Laser alignment of dibromoborane at 3 GW/cm²

Treat dibromoborane (SMILES BrBBr) as a rigid rotor with polarizabilities 11.92, 7.78 and 6.65 Å³ along its principal axes of inertia a, b and c (B3LYP/def2-TZVPPD), in a linearly polarized, nonresonant laser. With no angular momentum about the polarization, a state is a function of the polarization's direction n = (x, y, z) in that frame. In GHz, with L = −i n×∇ on the unit sphere, rounded rotational constants, a coupling of 0.3163 per Å³·GW/cm² and an isotropic shift dropped,

H = 38.9 L_x² + 1.158 L_y² + 1.125 L_z² − 5x² − 1.07y².

Ignoring nuclear spin, bound the ground level E, the distance δ to the lowest level that is odd under n → −n, and the alignment ⟨x²⟩. All claims are about this model, not about experiment.

Bounds, including derived ones, are rounded outwards (lower ones down, upper ones up). Percentages come from the printed numbers.

Write X = x², Y = y² and Z = z², so that X + Y + Z = 1. Since ‖(iL_x − w·yz)ψ‖² ≥ 0, L_x² ≥ w(Z − Y) − w²YZ for any real w, and cyclically for the other axes. The choices w = (−0.0124, 1.266, −1.253) give

38.9 L_x² ≥ −0.48236(Z − Y) − 0.005981264YZ,
1.158 L_y² ≥ 1.466028(X − Z) − 1.855991448ZX,
1.125 L_z² ≥ −1.409625(Y − X) − 1.766260125XY,

so H ≥ U ≈ −2.1243X − 1.9973Y − 1.9484Z − 0.006YZ − 1.856ZX − 1.7663XY. A quadratic on a triangle is lowest at a corner, or at a stationary point of an edge or of the inside. The corners give −2.1243, −1.9973 and −1.9484, and the stationary points −2.5045 at (0.547, 0, 0.453), −2.5047 at (0.536, 0.464, 0) and −2.5049 at (0.541, 0.26, 0.2). Hence E ≥ −2.505, where the potential alone gives −5.

The table shows what each square is worth, with the other w's optimized again. If the w's add to zero, U is the local energy of the exponential of a quadratic form, as in Barta's method. Slack is the distance to the best upper bound below, −2.3083266, relative to the zero-point energy 2.69.

choice | bound | slack
all three free | −2.505 | 7.3%
sum zero: (−0.0124, 1.27, −1.2576) | −2.506 | 7.3%
without 38.9 L_x² | −2.524 | 8.0%
without 1.158 L_y² | −2.988 | 25%
without 1.125 L_z² | −2.970 | 25%

Here the third free parameter gains almost nothing over Barta's form.

From above, a constant has energy −6.07/3, so E ≤ −2.023, too high by 11% of the zero-point energy. To converge, keep the spherical harmonics of one parity up to degree J (Ritz's upper bound), and among the rest replace the potential by −5. That lowers H and leaves only degree J + 2 coupled, while higher degrees lie above 1.125(J + 4)(J + 5) − 5.

J (even, odd) | E | odd level | δ | time
0, 1 | [−2.44, −2.02] | [−1.08, −0.93] | [0.94, 1.51] | 10 ms
2, 3 | [−2.3087, −2.3057] | [−1.04617, −1.04575] | [1.2595, 1.2630] | 10 ms
4, 5 | [−2.3083299, −2.3083266] | [−1.04613675, −1.04613650] | [1.26218, 1.26220] | 10 ms

This passes the three squares at J = 0. Without the laser δ would be 2.283, so it is now 0.55 of that. E is concave in the coefficient 5 of −x², with slope −⟨x²⟩. It is at least −2.285133 at 4.95 and −2.331605 at 5.05, and at most −2.308326 midway. So (−2.285133 + 2.308326)/0.05 ≤ ⟨x²⟩ ≤ (−2.308326 + 2.331605)/0.05, and the a axis of dibromoborane has 0.4638 ≤ ⟨x²⟩ ≤ 0.4656. The last Ritz state has means (0.465, 0.268, 0.267) for (X, Y, Z), uncertified.

Gaps and ratios use the printed bounds unless stated. Intermediate decimals and uncertified values are each rounded from full precision.